Free energy of the repulsive lattice gas on the trilayer square lattice

The infinite trilayer square lattice has sites A, B and C in each cell (x,y). The bonds are A–A(1,0), A–A(0,1), A–B, B–B(1,0), B–B(0,1), B–C, C–C(1,0), C–C(0,1) and their translates, where a bare letter means cell 0. Each site holds n = 0 or 1 particles. The Boltzmann weight has a factor (1/8)^(nᵢnⱼ) for each bond and (1/2)^nᵢ for each site. Z sums these weights on a box of N sites with free boundaries. Bound p = lim (ln Z)/N, which is −βf per site.

Bounds are rounded outwards (lower ones down, upper ones up). Gaps and percentages come from the printed numbers.

Label sublattices by x + y mod 2, and give the states 0, 1 independent probabilities (32/33, 1/33) on A₀ and C₀; (5/7, 2/7) on A₁, B₀ and C₁; (54/55, 1/55) on B₁. By Gibbs–Bogoliubov, p is at least any state's entropy plus its mean log weight, here 0.3595 + 0.0196 ln(1/8) + 0.1560 ln(1/2), so p ≥ 0.2106.

Order the sites by y, then x, then letter, and write the weight as a product of one factor W per site, which depends on that site and on a few earlier ones, its shield. Summing over the last site turns its W into a number R(shield), and so on backwards, so each site multiplies Z by between min R and max R. Moving a positive factor from some sites in one W to their translates in another leaves p unchanged, and can make R more even. Each site is numbered 0, and its shield 1, 2, … is the first k of its list, but always includes those before the semicolon, with which it interacts.
A: A(−1,0), A(0,−1); B(−1,0), B(0,−1), A(1,−1), B(1,−1), C(−1,0), A(2,−1), C(0,−1), B(2,−1)
B: A, B(−1,0), B(0,−1); C(−1,0), B(1,−1), C(0,−1), C(1,−1), B(2,−1), A(1,−1), C(2,−1)
C: B, C(−1,0), C(0,−1); C(1,−1), B(1,−1), C(2,−1), A, B(−1,0), B(2,−1), A(1,−1)

With nothing moved, only the sites that interact with site 0 matter.
A: W = (1/8)^(n₀n₁ + n₀n₂) · (1/2)^n₀, so R(00) = 1 + 1/2 = 3/2, R(01) = R(10) = 1 + 1/16 = 17/16, R(11) = 1 + 1/128 = 129/128.
B: W = (1/8)^(n₀n₁ + n₀n₂ + n₀n₃) · (1/2)^n₀, so R(000) = 1 + 0.500 = 1.500, R(001) = R(010) = R(100) = 1 + 0.063 = 1.063, R(011) = R(101) = R(110) = 1 + 0.008 = 1.008, R(111) = 1 + 0.001 = 1.001.
C: W = (1/8)^(n₀n₁ + n₀n₂ + n₀n₃) · (1/2)^n₀, so R(000) = 1 + 0.500 = 1.500, R(001) = R(010) = R(100) = 1 + 0.063 = 1.063, R(011) = R(101) = R(110) = 1 + 0.008 = 1.008, R(111) = 1 + 0.001 = 1.001.
Hence, rounding outwards, 129/128 × 1.000 × 1.000 ≤ e^(3p) ≤ 3/2 × 1.500 × 1.500, and 0.002 ≤ p ≤ 0.406.

At k = 2, move factors from 1 of A to 0 of A; 2 of A to 0 of A; 3 of B to 0 of B; 1 of C to 0 of B; 2 of C to 0 of C and 3 of C to 0 of C.
A: W = (1/8)^(n₀n₁ + n₀n₂) · (1/2)^n₀ · (6/7)^(2n₀ − n₁ − n₂), so R(00) = 1 + 0.367 = 1.367, R(01) = R(10) = 1.1667 + 0.0536 ≈ 1.220, R(11) = 1.361 + 0.008 = 1.369.
B: W = (1/8)^(n₀n₁ + n₀n₂ + n₀n₃) · (1/2)^n₀ · (7/9)^(n₀ − n₃) · (8/9)^n₀, so R(000) = 1 + 0.346 = 1.346, R(001) = 1.2857 + 0.0556 ≈ 1.341, R(010) = R(100) = 1 + 0.043 = 1.043, R(011) = R(101) = 1.286 + 0.007 = 1.293, R(110) = 1 + 0.005 = 1.005, R(111) = 1.286 + 0.001 = 1.287.
C: W = (1/8)^(n₀n₁ + n₀n₂ + n₀n₃) · (1/2)^n₀ · (9/8)^(−2n₀ + n₁ + n₂ + n₃), so R(000) = 1 + 0.395 = 1.395, R(001) = R(010) = R(100) = 1.125 + 0.056 = 1.181, R(011) = R(101) = R(110) = 1.2656 + 0.0078 ≈ 1.273, R(111) = 1.424 + 0.001 = 1.425.
Hence, rounding outwards, 1.220 × 1.005 × 1.180 ≤ e^(3p) ≤ 1.369 × 1.346 × 1.425, and 0.123 ≤ p ≤ 0.322.

Next, arbitrary moved factors are optimized for each side separately, the lower one by a local search. The upper bound is then the Markov entropy decomposition, which replaces the entropy per site by that of a site given its shield. Gaps are relative to Δ = p + 1.0397, the gain over uniformly random states, which is 1.30 at the midpoint of the best bounds.
k | shield states | p ≥ | p ≤ | gap/Δ | time
2 | 20 | 0.248 | 0.313 | 5.0% | 0.08 s
3 | 24 | 0.249 | 0.300 | 3.9% | 0.07 s
4 | 48 | 0.250 | 0.288 | 2.9% | 0.1 s
5 | 96 | 0.252 | 0.272 | 1.5% | 0.2 s
6 | 192 | 0.254 | 0.265 | 0.85% | 0.2 s
7 | 384 | 0.2553 | 0.2645 | 0.71% | 0.3 s
8 | 768 | 0.2567 | 0.2644 | 0.59% | 0.6 s
9 | 1,536 | 0.2567 | 0.2635 | 0.52% | 2 s
10 | 3,072 | 0.2567 | 0.2634 | 0.52% | 7 s

Adding A(1,−1) for A, B(1,−1) for B and B(1,−1) for C at k = 5 divides the gap by 1.9, while adding B(2,−1) for A, C(2,−1) for B and A(1,−1) for C at k = 10 removes 1.5% of it. The Bethe approximation, 0.2595, is not excluded by the bounds. At k = 7, the upper bound is 0.406 with nothing moved, 0.3125 with one-site factors, 0.2667 with pairs and 0.2645 with triples, as with all factors.

The local distribution that attains the k = 10 upper bound has, uncertified, ⟨nᵢnⱼ⟩ = 0.004 and ⟨nᵢ⟩ = 0.169, against 0.007 and 0.156 in the product state. With the weight (1/2)^(nᵢ) changed to w^(nᵢ), the bounds on p are these.
w | product state ≥ | k = 7 ≥ | k = 7 ≤
1/5 | 0.114 | 0.1374 | 0.1394
1/3 | 0.160 | 0.1960 | 0.2016
2/5 | 0.180 | 0.2208 | 0.2283
1/2 | 0.210 | 0.2553 | 0.2645
3/5 | 0.240 | 0.282 | 0.298
2/3 | 0.260 | 0.299 | 0.318
4/5 | 0.297 | 0.331 | 0.355